Weighted clusters for the spin-1/2 ring-exchange model on the bilayer anisotropic triangular lattice, J = (0.2, 0.8, 1), K = 0.2

Spins 1/2 sit on the infinite bilayer anisotropic triangular lattice. Its 2D cell has two sites (A1, A2), and A1(0,1) is A1 shifted by (0,1) cells. Each cell's seven bonds form three symmetry classes:
class 1, J₁ = 0.2: A1–A1(0,1), A1–A1(1,−1), A2–A2(0,1), A2–A2(1,−1) (in a layer, making separate nets)
class 2, J₂ = 0.8: A1–A1(1,0), A2–A2(1,0) (in a layer, making chains)
class 3, J₃ = 1: A1–A2 (rungs, making dimers)
H = Σ J Sᵢ·Sⱼ + K Σ R counts each bond once, with K = 0.2 and ħ = 1. Each cell has a term R on the ring A1–A1(1,0)–A2(1,0)–A2. It is the cyclic permutation of the four spins plus its inverse. Bound the ground-state energy per site, e.

Bounds are rounded outwards (lower ones down, upper ones up). Gaps and percentages come from the printed numbers.

Let c₁, c₂, c₃ be the means of ⟨S·S⟩ over each class and r that of ⟨R⟩ over the rings. Then e = 0.4 c₁ + 0.8 c₂ + 0.5 c₃ + 0.1 r. One bond has S·S = −3/4, 1/4 at total spin 0, 1, with levels −0.15, 0.05 in class 1; −0.6, 0.2 in class 2; −0.75, 0.25 in class 3. R lies between −2 and 2. Term by term, e ≥ −2 × 0.15 − 0.6 − (1/2) × 0.75 − (1/2) × 0.4 = −1.4750.

Any state bounds e from above. These repeat a unit along the given cell vectors, perhaps with commuting or disjoint gates on top, so that interval arithmetic can evaluate them on the infinite lattice.
optimized unit | repeated by | e ≤
18 unentangled spins | (3,−3) (1,2) | −0.3292
one 16-site cluster | (3,−1) (1,−3) | −0.4471
one 16-site cluster joined by one 4-site gate | (3,−1) (1,−3) | −0.4553

For Anderson's cluster bound, spread one cell's total couplings, 0.8 for c₁, 1.6 for c₂, 1 for c₃ and 0.2 for r, over the matching terms in a cluster, to make an operator W. Averaged over its symmetry copies, ⟨W⟩ = 2e in the ground state, so e ≥ λ/2 for its lowest eigenvalue λ. The weights can be tuned, and other terms added with weights that cancel over equivalent places, since neither changes that average. These are six of 45 clusters tried with tuned weights, each the best trade-off of bound and simplicity in its size range, except III, picked as a weaker contrast:
I, a triangle with three of its twelve neighbours: A1, A1(1,0), A1(0,1), A2(0,1), A2, A2(1,0)
II, a triangle with six of its twelve neighbours: A1, A1(1,0), A1(0,1), A1(1,1), A1(−1,1), A1(−1,0), A1(2,0), A2, A2(1,0)
III, a class-3 bond with eight of its twelve neighbours: A1, A2, A1(0,1), A1(0,−1), A2(0,1), A2(0,−1), A1(1,−1), A1(−1,1), A2(1,−1), A2(−1,1)
IV, a square with seven of its 16 neighbours: A1, A2, A2(1,0), A1(1,0), A1(0,1), A2(0,1), A1(1,−1), A1(1,1), A1(−1,1), A2(1,1), A2(−1,1)
V, a triangle with eight of its twelve neighbours and two further sites: A1, A1(1,0), A1(0,1), A1(1,−1), A2(0,1), A2, A2(1,0), A1(1,1), A1(−1,1), A1(0,2), A1(−1,2), A2(1,1), A2(−1,1)
VI, A1 with its seven neighbours and eight further sites: A1, A2, A1(1,0), A1(−1,0), A2(1,0), A2(−1,0), A1(0,1), A1(0,−1), A1(1,−1), A1(−1,1), A1(1,−2), A1(−1,2), A2(0,1), A2(0,−1), A2(1,−1), A2(−1,1)

The table has certified lower bounds on e, with the number of free weights in brackets. The gap is from a row's best bound to the best trial state's energy, relative to 0.4803, that state's depth below the infinite-temperature energy 0.025.
cluster | sites | bonds by class | equal weights | tuned weights | added pair terms | added four-site terms | gap | seconds
I | 6 | 4+2+3 | −0.6271 | −0.5805 (1) | none free | none free | 26% | <0.1
II | 9 | 6+6+2 | −0.6513 | −0.5657 (5) | −0.5285 (9) | −0.5208 (41) | 14% | 0.3
III | 10 | 8+4+5 | −0.5849 | −0.5705 (1) | none free | none free | 24% | 0.4
IV | 11 | 10+6+5 | −0.5495 | −0.5216 (10) | −0.5204 (19) | not run | 14% | 0.2
V | 13 | 14+7+5 | −0.5911 | −0.5205 (13) | −0.5189 (30) | not run | 13% | 2
VI | 16 | 20+8+7 | −0.5503 | −0.5194 (10) | −0.5184 (25) | not run | 13% | 27
On VI, tuned weights close 33% of the gap from −0.5503 and added pair terms 1.1%. The 9 sites of II beat the 10 of III by 0.0497.

Number the sites of V from 1 to 13. Each row's terms share its weight evenly.
for | terms | equal weight | mean in a ground state of that W | tuned weight
c₁ | 1–3, 2–3 | 4/35 | −0.147 | 0.212
c₁ | 1–4, 2–4 | 4/35 | −0.267 | 0
c₁ | 1–9, 2–8 | 4/35 | −0.090 | 0.127
c₁ | 3–10, 3–11 | 4/35 | −0.0004 | 0.082
c₁ | 5–6, 5–7 | 4/35 | −0.109 | 0.191
c₁ | 6–13, 7–12 | 4/35 | −0.076 | 0.129
c₁ | 8–10, 9–11 | 4/35 | −0.038 | 0.059
c₂ | 1–2 | 8/35 | −0.176 | 0.157
c₂ | 3–8, 3–9 | 16/35 | −0.208 | 0.698
c₂ | 5–12, 5–13 | 16/35 | −0.225 | 0.59
c₂ | 6–7 | 8/35 | −0.331 | 0.155
c₂ | 10–11 | 8/35 | −0.745 | 0
c₃ | 1–6, 2–7 | 0.4 | −0.247 | 0.191
c₃ | 3–5 | 0.2 | −0.114 | 0.392
c₃ | 8–12, 9–13 | 0.4 | −0.538 | 0.417
r | 1–2–7–6 | 1/15 | −1.928 | 0.037
r | 3–8–12–5, 9–3–5–13 | 2/15 | −1.123 | 0.163
Equal weights let c₂ be −0.745 on 10–11 but −0.176 on the equivalent 1–2. Tuning gives these two terms the weights 0 and 0.16, and both means become −0.443 in a mixture of the tuned W's lowest states. For total Sᶻ = 1/2, 3/2, 5/2, 7/2, 9/2, W's lowest levels are −1.0409, −1.0409, −1.0409, −0.9299, −0.6667, and no other sector goes below the least of them. With these rounded weights, interval Cholesky factorization proves W ≥ −1.0410, so e ≥ −0.5205.

That optimum still tells apart operators that the lattice makes equivalent. Added terms equalize the set below, the best of up to four tried, using six of the 17 further free weights.
added terms | mean beforehand | weight
S·S on 1–5, 2–5 | 0.002 | 0.049
S·S on 1–13, 2–12 | −0.024 | −0.037
S·S on 3–6, 3–7 | 0.001 | 0.068
S·S on 4–6, 4–7 | −0.025 | 0
S·S on 5–10, 5–11 | 0.006 | 0
S·S on 6–9, 7–8 | −0.019 | −0.027
S·S on 10–12, 11–13 | −0.048 | −0.053
The 17 earlier weights are now 0.225, 0, 0.095, 0.187, 0.134, 0.068, 0.091, 0.03, 0.986, 0.551, 0.028, 0.005, 0.032, 0.474, 0.494, 0.006, 0.194. With this rounding, W ≥ −1.0390, so e ≥ −0.5195, a gain of 0.001. The table's −0.5189 comes from a separate certificate, with all 30 free weights tuned to seven decimals.

The best lower bound is the table's entry for VI with added pair terms, whose certificate isn't printed. So −0.5184 ≤ e ≤ −0.4553, which is 0.1261 to 0.1892 below the unentangled state's −0.3292. Diagonalizing 20 sites with periods (3,−1) (2,−4) gives an uncertified −0.4685.
uncertified mean | optimum of cluster VI | best trial state | difference × coefficient in e
c₁ | −0.0104 | 0.0002 | 0.0042
c₂ | −0.4585 | −0.3422 | 0.0930
c₃ | −0.1792 | −0.3051 | −0.0630
r | −0.5784 | −0.2914 | 0.0287
The last column adds up to 0.0629, which differs from cluster VI's gap of 0.0631 owing to rounding.

Retuning cluster V, without added terms, at other values of K gives these bounds, beside its uncertified means:
K | e ≥ | c₁ | c₂ | c₃ | r
−0.4 | −0.7971 | −0.03 | −0.27 | −0.57 | 1.42
−0.2 | −0.6603 | −0.03 | −0.30 | −0.56 | 1.28
0 | −0.5490 | −0.02 | −0.38 | −0.48 | 0.89
0.4 | −0.6477 | −0.04 | −0.31 | −0.12 | −1.63
0.6 | −0.8254 | −0.02 | −0.26 | −0.10 | −1.87
1 | −1.2117 | −0.01 | −0.21 | −0.12 | −1.96
Used as a trial state at another K, the original ground state has energy e + (0.5 r)(K − 0.2), which can't be below that row's bound. Since e ≤ −0.4553, K = 0.6 gives r ≥ (−0.8254 + 0.4553)/0.2 ≥ −1.851 and K = 0 gives r ≤ (−0.5490 + 0.4553)/(−0.1) ≤ 0.937.